Testing the textbook uncertainty estimate for a Coulomb-plus-linear potential in three dimensions

(a) A particle in three dimensions has H = −∇² + V with V = r/2 − 4/r (ħ²/2m = 1). E₀ is its lowest energy. The kinetic energy here is at least (9/4)/⟨r²⟩. Let C be the minimum over s > 0 of F = 9/(4s²) + V(s). Prove or refute the claim E₀ ≥ C.
(b) As in (a), with V = r/2 − 10/r.

Bounds, including those on C, are rounded outwards (lower ones down, upper ones up). Gaps and percentages come from the rounded numbers as printed.

(a) The ground state has no node, so work among radial states. Here ∇²ψ = ψ″ + 2ψ′/r, with weight r².

Jensen's inequality would settle it if V were convex in r², but r/2 and −4/r are concave in it. Here F = s/2 − 4/s + 9/(4s²), and
  s²(F + 5/4) = s³/2 + 5s²/4 − 4s + 9/4 = (s − 1)²(s/2 + 9/4) ≥ 0
while F(1) = 1/2 − 4 + 9/4 = −5/4 = −1.25. So C is exactly that.

The state ψ = e^(−ar) has ⟨rⁿ⁺¹⟩/⟨rⁿ⟩ = (n + 3)/(2a), and kinetic energy a². So ⟨H⟩ = a² + 3/(4a) − 4a, which has a minimum near a = 2.09, and a = 2 gives E₀ ≤ 4 + 3/8 − 8 = −29/8 = −3.625. That is less than C, so the claim is false.

A valid lower bound. For real W(r), integrating ‖ψ′ + Wψ‖² by parts gives H = A†A + U, with A = d/dr + W and U = V + div W − W², where div W = W′ + 2W/r (it is enough to treat ψ that vanish near r = 0). As A†A ≥ 0, E₀ ≥ inf U, and a number lies under U if the difference can be written with no negative term. With W = a, U = r/2 − a² + (2a − 4)/r, and inf U is largest near a = 2.06. For W = 25/12,
  div W = 25/(6r) and W² = 625/144
  U = r/2 − 625/144 + 1/(6r)
  r(U + 545/144) = r²/2 − 5r/9 + 1/6 = (1/2)(r − 5/9)² + 1/81 ≥ 0
so E₀ ≥ −545/144 > −3.785.

So −3.785 ≤ E₀ ≤ −3.625, a gap of 3.7% of the kinetic energy (4.35). Numerically (uncertified) E₀ ≈ −3.6354. On the same scale the lower bound misses it by 3.4%, and the upper by 0.24%. C = −1.25 lies above the numerical E₀ by 55% of that scale.

(b) Jensen's inequality would settle it if V were convex in r², but r/2 and −10/r are concave in it. Here F = s/2 − 10/s + 9/(4s²), and
  s²(F + 100/9) = s³/2 + 100s²/9 − 10s + 9/4 = (100/9)(s − 9/20)² + s³/2 ≥ 0
while F(1/2) = 1/4 − 20 + 9 = −43/4 = −10.75. So C is at most that, and at least −100/9 > −11.112.

The state ψ = e^(−ar) has ⟨rⁿ⁺¹⟩/⟨rⁿ⟩ = (n + 3)/(2a), and kinetic energy a². So ⟨H⟩ = a² + 3/(4a) − 10a, which has a minimum near a = 5.01, and a = 5 gives E₀ ≤ 25 + 3/20 − 50 = −497/20 = −24.85. That is less than C, so the claim is false.

A valid lower bound. With W = a, U = r/2 − a² + (2a − 10)/r, and inf U is largest near a = 5.01. For W = 501/100,
  div W = 501/(50r) and W² = 251001/10000
  U = r/2 − 251001/10000 + 1/(50r)
  r(U + 12451/500) = r²/2 − 1981r/10000 + 1/50 = (1/2)(r − 1/5)² + 19r/10000 ≥ 0
so E₀ ≥ −12451/500 = −24.902.

So −24.902 ≤ E₀ ≤ −24.850, a gap of 0.21% of the kinetic energy (25.1). Numerically (uncertified) E₀ ≈ −24.8503. On the same scale the lower bound misses it by 0.21%, and the upper by 0.0012%. C ≈ −10.8872 lies above the numerical E₀ by 56% of that scale.